One electron on the bare nuclei of C₂H₂F₂O₂ (SMILES O=COC(F)F)

The 8 nuclei of C₂H₂F₂O₂ are fixed by this idealized Z-matrix, in bohr and degrees:
O1
C2 O1 2.3
O3 C2 2.55 O1 127
C4 O3 2.65 C2 112 O1 −5
F5 C4 2.55 O3 107 C2 165
F6 C4 2.55 O3 108 C2 −80
H7 C2 2.1 O1 124 O3 180
H8 C4 2.05 O3 115 C2 45
One nonrelativistic electron in ℝ³ has H = −½Δ − Σ Zᵢ/rᵢ in atomic units. We enclose the deepest levels of this ion, C₂H₂F₂O₂⁴⁷⁺.

Bounds are rounded outwards (lower ones down, upper ones up). Percentages come from the printed numbers.

Near a nucleus Z, the other 7 attract by Φ + U₁ + U₂ + …, where the multipole Uₗ has the angular mean square (Mₗrˡ)²/(2l+1), so M₁ is the field. Its 1s level should be near e = −Z²/2 − Φ. Distances are shown rounded, but all sums use them unrounded.
O1: Φ = 6/2.3 + 8/4.34 + 6/4.97 + 9/7.42 + 9/5.67 + 1/3.89 + 1/4.61 ≈ 8.934, so e ≈ −40.934. The fields, 1.1 from C2, 0.42 from O3, 0.28 from F6, 0.24 from C4 and 3 more, combine to M₁ = 2.04; M₂ = 0.568 and M₃ = 0.218.
C2: Φ = 8/2.3 + 8/2.55 + 6/4.31 + 9/6.45 + 9/5.36 + 1/2.1 + 1/4.78 ≈ 11.766, so e ≈ −29.766. The fields, 1.5 from O1, 1.2 from O3, 0.32 from C4, 0.31 from F6 and 3 more, combine to M₁ = 1.75; M₂ = 0.815 and M₃ = 0.425.
O3: Φ = 8/4.34 + 6/2.55 + 6/2.65 + 9/4.18 + 9/4.21 + 1/3.79 + 1/3.98 ≈ 11.267, so e ≈ −43.267. The fields, 0.92 from C2, 0.85 from C4, 0.51 from F5, 0.51 from F6 and 3 more, combine to M₁ = 1.76; M₂ = 0.562 and M₃ = 0.240.
C4: Φ = 8/4.97 + 6/4.31 + 8/2.65 + 2×9/2.55 + 1/6.13 + 1/2.05 ≈ 13.730, so e ≈ −31.730. The fields, 1.4 from F5, 1.4 from F6, 1.1 from O3, 0.32 from O1 and 3 more, combine to M₁ = 1.12; M₂ = 0.412 and M₃ = 0.483.
F5: Φ = 8/7.42 + 6/6.45 + 8/4.18 + 6/2.55 + 9/4.10 + 1/7.96 + 1/3.73 ≈ 8.863, so e ≈ −49.363. The fields, 0.92 from C4, 0.53 from F6, 0.46 from O3, 0.15 from O1 and 3 more, combine to M₁ = 2.08; M₂ = 0.528 and M₃ = 0.154.
F6: Φ = 8/5.67 + 6/5.36 + 8/4.21 + 6/2.55 + 9/4.10 + 1/7.09 + 1/3.81 ≈ 9.381, so e ≈ −49.881. The fields, 0.92 from C4, 0.53 from F5, 0.45 from O3, 0.25 from O1 and 3 more, combine to M₁ = 2.07; M₂ = 0.493 and M₃ = 0.146.

Cutting space into disjoint balls and their exterior, with Neumann conditions, lowers every level. For a nucleus alone in a ball of radius d, the slopes of hydrogen's regular s and p solutions at Zd give floors, in units of Z²: F (d = 1.1) has its first two levels above −0.501×81 and −0.142×81; O (d = 0.7) has its first two levels above −0.503×64 and −0.181×64; C (d = 0.8) has its first two levels above −0.509×36 and −0.193×36; H (d = 0.5) has no level under −3.056. In C4's ball the others attract by at most Σ Z/(distance − 0.8) ≈ 8/4.17 + 6/3.51 + 8/1.85 + 2×9/1.75 + 1/5.33 + 1/1.25, which rounds up to 19.3. The exterior's potential is harmonic, so it is lowest on some ball's surface. For each ball, here are that attraction, the floors under its first two levels, and the floor under the potential on its surface.
ball | others | first | second | surface
O1 | 11.1 | −43.3 | −22.7 | −22.6
C2 | 16.2 | −34.6 | −23.2 | −23.7
O3 | 14.3 | −46.5 | −25.9 | −25.8
C4 | 19.3 | −37.7 | −26.3 | −26.8
F5 | 12.7 | −53.3 | −24.3 | −20.9
F6 | 13.5 | −54.1 | −25.1 | −21.7
H8 (the worst H) | 15.2 | −18.3 | – | −17.2
So at most 6 levels lie under ρ = −26.8, set by C4's surface, and the ground energy is at least −54.1, against −1152 for the united atom.

With that count, Temple's lower bound lies about σ²/(−26.8 − e) under the energy of a trial function with variance σ². A plain 1s has σ² ≈ M₁²/Z² + 9M₂²/2Z⁴ + 45M₃²/Z⁶. The factor 1 + Σ Uₗ(1/(lZ²) + r/((l+1)Z)), over l ≤ L, cancels those multipoles and gains about 9M₁²/4Z⁴ + 15M₂²/2Z⁶ + 525M₃²/8Z⁸.
O1: σ² ≈ 2.04²/64 + 0.568²/910 + 0.218²/5825 ≈ 0.065, and with every remainder bounded it is at most 0.066, costing 0.066/14.1 = 0.0047. Polarizing gains 0.0023 + 9.2×10⁻⁶ + 1.9×10⁻⁷, and leaves σ² ≤ 0.00055, 5.4×10⁻⁵, 4.2×10⁻⁵ for L = 1, 2, 3.
C2: σ² ≈ 1.75²/36 + 0.815²/288 + 0.425²/1037 ≈ 0.088, and with every remainder bounded it is at most 0.089, costing 0.089/2.97 = 0.030. Polarizing gains 0.0053 + 0.00011 + 7.1×10⁻⁶, and leaves σ² ≤ 0.0030, 0.00057, 0.00031 for L = 1, 2, 3.
O3: σ² ≈ 1.76²/64 + 0.562²/910 + 0.240²/5825 ≈ 0.049, and with every remainder bounded it is at most 0.049, costing 0.049/16.5 = 0.0030. Polarizing gains 0.0017 + 9.0×10⁻⁶ + 2.3×10⁻⁷, and leaves σ² ≤ 0.00039, 3.5×10⁻⁵, 2.3×10⁻⁵ for L = 1, 2, 3.
C4: σ² ≈ 1.12²/36 + 0.412²/288 + 0.483²/1037 ≈ 0.036, and with every remainder bounded it is at most 0.036, costing 0.036/4.93 = 0.0073. Polarizing gains 0.0022 + 2.7×10⁻⁵ + 9.1×10⁻⁶, and leaves σ² ≤ 0.00082, 0.00036, 8.2×10⁻⁵ for L = 1, 2, 3.
F5: σ² ≈ 2.08²/81 + 0.528²/1458 + 0.154²/11810 ≈ 0.054, and with every remainder bounded it is at most 0.054, costing 0.054/22.6 = 0.0024. Polarizing gains 0.0015 + 3.9×10⁻⁶ + 3.6×10⁻⁸, and leaves σ² ≤ 0.00029, 2.0×10⁻⁵, 1.7×10⁻⁵ for L = 1, 2, 3.
F6: σ² ≈ 2.07²/81 + 0.493²/1458 + 0.146²/11810 ≈ 0.053, and with every remainder bounded it is at most 0.053, costing 0.053/23.1 = 0.0023. Polarizing gains 0.0015 + 3.4×10⁻⁶ + 3.2×10⁻⁸, and leaves σ² ≤ 0.00025, 1.9×10⁻⁵, 1.7×10⁻⁵ for L = 1, 2, 3.

Lehmann's method treats the 6 functions together: if (H−λ)(H−ρ) is negative on the span of m of them, m levels lie between λ and ρ. Terms between sites are bounded by Cauchy–Schwarz. This and Ritz's upper bounds take 0.8 s of interval arithmetic. The table has each level's enclosure without polarization, its widths before rounding as L grows, and the best enclosure.
level | near | L=0 | widths at L=1, 2, 3 | best | width/Φ
1 | F6 | [−49.8838, −49.8814] | 1×10⁻⁵, 7×10⁻⁷, 6×10⁻⁷ | [−49.8829149, −49.8829142] | 7×10⁻⁶%
2 | F5 | [−49.3650, −49.3625] | 1×10⁻⁵, 8×10⁻⁷, 6×10⁻⁷ | [−49.3640465, −49.3640458] | 8×10⁻⁶%
3 | O3 | [−43.2696, −43.2665] | 2×10⁻⁵, 2×10⁻⁶, 1×10⁻⁶ | [−43.268313, −43.268311] | 2×10⁻⁵%
4 | O1 | [−40.9383, −40.9335] | 4×10⁻⁵, 3×10⁻⁶, 3×10⁻⁶ | [−40.935892, −40.935888] | 4×10⁻⁵%
5 | C4 | [−31.7376, −31.7302] | 0.0002, 7×10⁻⁵, 2×10⁻⁵ | [−31.73245, −31.73242] | 0.0002%
6 | C2 | [−29.796, −29.765] | 0.001, 0.0002, 9×10⁻⁵ | [−29.77116, −29.77106] | 0.0008%

The F levels spread over at least 0.518, from F6 up to F5. The O levels spread over at least 2.33, from O3 up to O1. The C levels spread over at least 1.96, from C4 up to C2. To more digits C2's e is in [−29.7656216, −29.7656215], so level 6 lies between 0.00543 and 0.00554 below it. The balls' −54.1 was 8.5% too low.